Gap of a valence-bond solid of spins 2 and 1

An infinite chain repeats the sites A, B, C, of spins 2, 1, 2. H = Σhᵢ has P(3) on AB, P(3) on BC and P(2) + 3P(3) + 9P(4) on CA, where P(J) projects two neighbours on total spin J. Bound the bulk gap Δ.

All bounds are rounded outwards (lower ones down, upper ones up). The percentage width comes from the printed bounds, as does the percentage after “at least”, which is rounded down.

The ground state Ω has n = 1, 1, 3 spin-½ singlets on AB, BC, CA, which caps J at 2, 2, 1, and is unique by the AKLT argument. With x = Sᵢ·Sᵢ₊₁:
AB, BC: J = 1, 2, 3 has x = −3, −1, 2, so h = (x + 3)(x + 1)/15
CA: J = 0, 1, 2, 3, 4 has x = −6, −5, −3, 0, 4, so h = (x + 6)(x + 5)(2x² − 8x + 63)/630

Upper bounds. The single mode ΣuᵢSᵢᶻΩ is orthogonal to Ω. Sᵢᶻ raises a bond's total spin J by at most 1, so the bond costs K|uᵢ − uᵢ₊₁|², with K the product of the top J's probability, the mean squared matrix element and the first penalty. Correlations are ⟨SᵢᶻSⱼᶻ⟩ = (Sᵢ+1)(Sⱼ+1)/3 times −n/(n+2) for each bond between.
bond | J: probability | squared element | K | −n/(n+2)
AB | 1: 1/2, 2: 1/2 | 2 → 3: 14/45 | 7/45 | −1/3
BC | 1: 1/2, 2: 1/2 | 2 → 3: 14/45 | 7/45 | −1/3
CA | 0: 2/5, 1: 3/5 | 1 → 2: 7/6 | 7/10 | −3/5
For uᵢ = (−1)ⁱ a cell has energy 182/45 and squared norm 104/7, so Δ ≤ 49/180. Multiplying uᵢ by 1, 3, 1 on A, B, C changes these to 70/9 and 216/7, so Δ ≤ 245/972. Optimizing a plane wave that alters Ω's matrix-product tensors on 1, 2, 3, 4 sites (12, 42, 210, 678 parameters, 3 s) gives Δ ≤ 0.252, 0.2259, 0.2248, 0.22467 at a phase per cell of π. On 3 sites, waves with Sᶻ = 0, 1, 2 give 0.2248, 0.2248, 0.557.

On three sites the penalized spins of the two bonds overlap by 6j symbols. The lowest sectors of h₁ + h₂ with several states in which both bonds can be penalized:
sites | total spin | bond spins | overlaps | least nonzero level
ABC | 1 | 3 × 3 | [[1/15]] | 14/15
ABC | 2 | 3 × 3 | [[1/5]] | 4/5
ABC | 3 | 3 × 3 | [[2/5]] | 3/5
ABC | 4 | 3 × 3 | [[2/3]] | 1/3
BCA | 1 | 3 × 2 | [[1/√15]] | 15E² − 30E + 14 = 0, E = (15 − √15)/15
BCA | 2 | 3 × 2,3 | [[√10/5,1/5]] | 25E³ − 125E² + 162E − 42 = 0, E = 0.3445
BCA | 3 | 3 × 2,3,4 | [[2√210/35,√30/10,1/√70]] | 35E³ − 490E² + 1760E − 1689 = 0, E = 1.566
BCA | 4 | 3 × 3,4 | [[√30/6,√6/6]] | E² − 13E + 35 = 0, E = (13 − √29)/2
CAB has the same least levels as BCA.
Over all sectors, listed or not, the nonzero levels are at least 1/3 on ABC; 0.3445 on BCA and CAB. As H² ≥ Σ(hᵢ + hᵢ₊₁)² − Σhᵢ², and h² is at most its largest weight times h, H² ≥ γH holds with γ, set by CA, equal to 0.3445 + 0.3445 − 9, which is not positive.

Lower bounds. Let εₘ be the least nonzero level of m consecutive terms with open ends. Terms more than 1 apart commute, so their products are ≥ 0, and ‖h‖ ≤ 9. Squaring the block and adding its translates, as Knabe did, then gives Δ ≥ (mεₘ − 9)/(m − 1), which no length below makes positive. More flexibly, a semidefinite program makes Σᵢⱼhᵢhⱼ/(m − |i − j|) − γΣhᵢ/m + Y⊗1 − 1⊗Y ≥ 0 on the block, where Y acts on the excited states of m − 1 terms, within each total spin. Over all translates Y cancels and only distant products are missing, so H² ≥ γH and Δ ≥ γ.
m | largest matrix | εₘ ≥ | its total spin and sites | unknowns in Y | γ | seconds
2 | 3 | 1/3 | 4, ABC | 5 | fails (≈ −0.34) | 0.04
3 | 12 | 0.2874 | 2, BCAB | 51 | 0.144 | 0.2
4 | 48 | 0.2705 | 3, ABCAB | 651 | 0.2203 | 0.9
5 | 135 | 0.2663 | 2, BCABCA | 8510 | 0.22371 | 114
6 | 564 | 0.2491 | 2, BCABCAB | – | not run | 2

What mattered at m = 4. Each version of that inequality is limited by a worst block state (uncertified), whose products at distance 0, 1, … add up to about the best γ, in units of its energy. With Y = 0 it has 16, 34, 34, 16% of its energy on successive terms (averaged over degenerate states), whereas Y forces equal shares, on average over where the block starts.
version | % of its energy in the leading parts of h | products by distance | γ
Y = 0 | CA(2): 37, AB(3): 31, BC(3): 31, CA(3): 1 | 1.0132, −1.0500, 0.1045, 0.0007 | 0.0683
no products beyond distance 1 | AB(3): 34, BC(3): 34, CA(2): 32, CA(3): <1 | 1.015, −1.015 | none
full | CA(2): 37, AB(3): 31, BC(3): 31, CA(3): 1 | 1.011, −0.891, 0.099, 0.002 | 0.2203

So 0.22371 ≤ Δ ≤ 0.22467, a width of 0.43% of the upper bound. The bound from the best explicit u above is too high by at least 12%.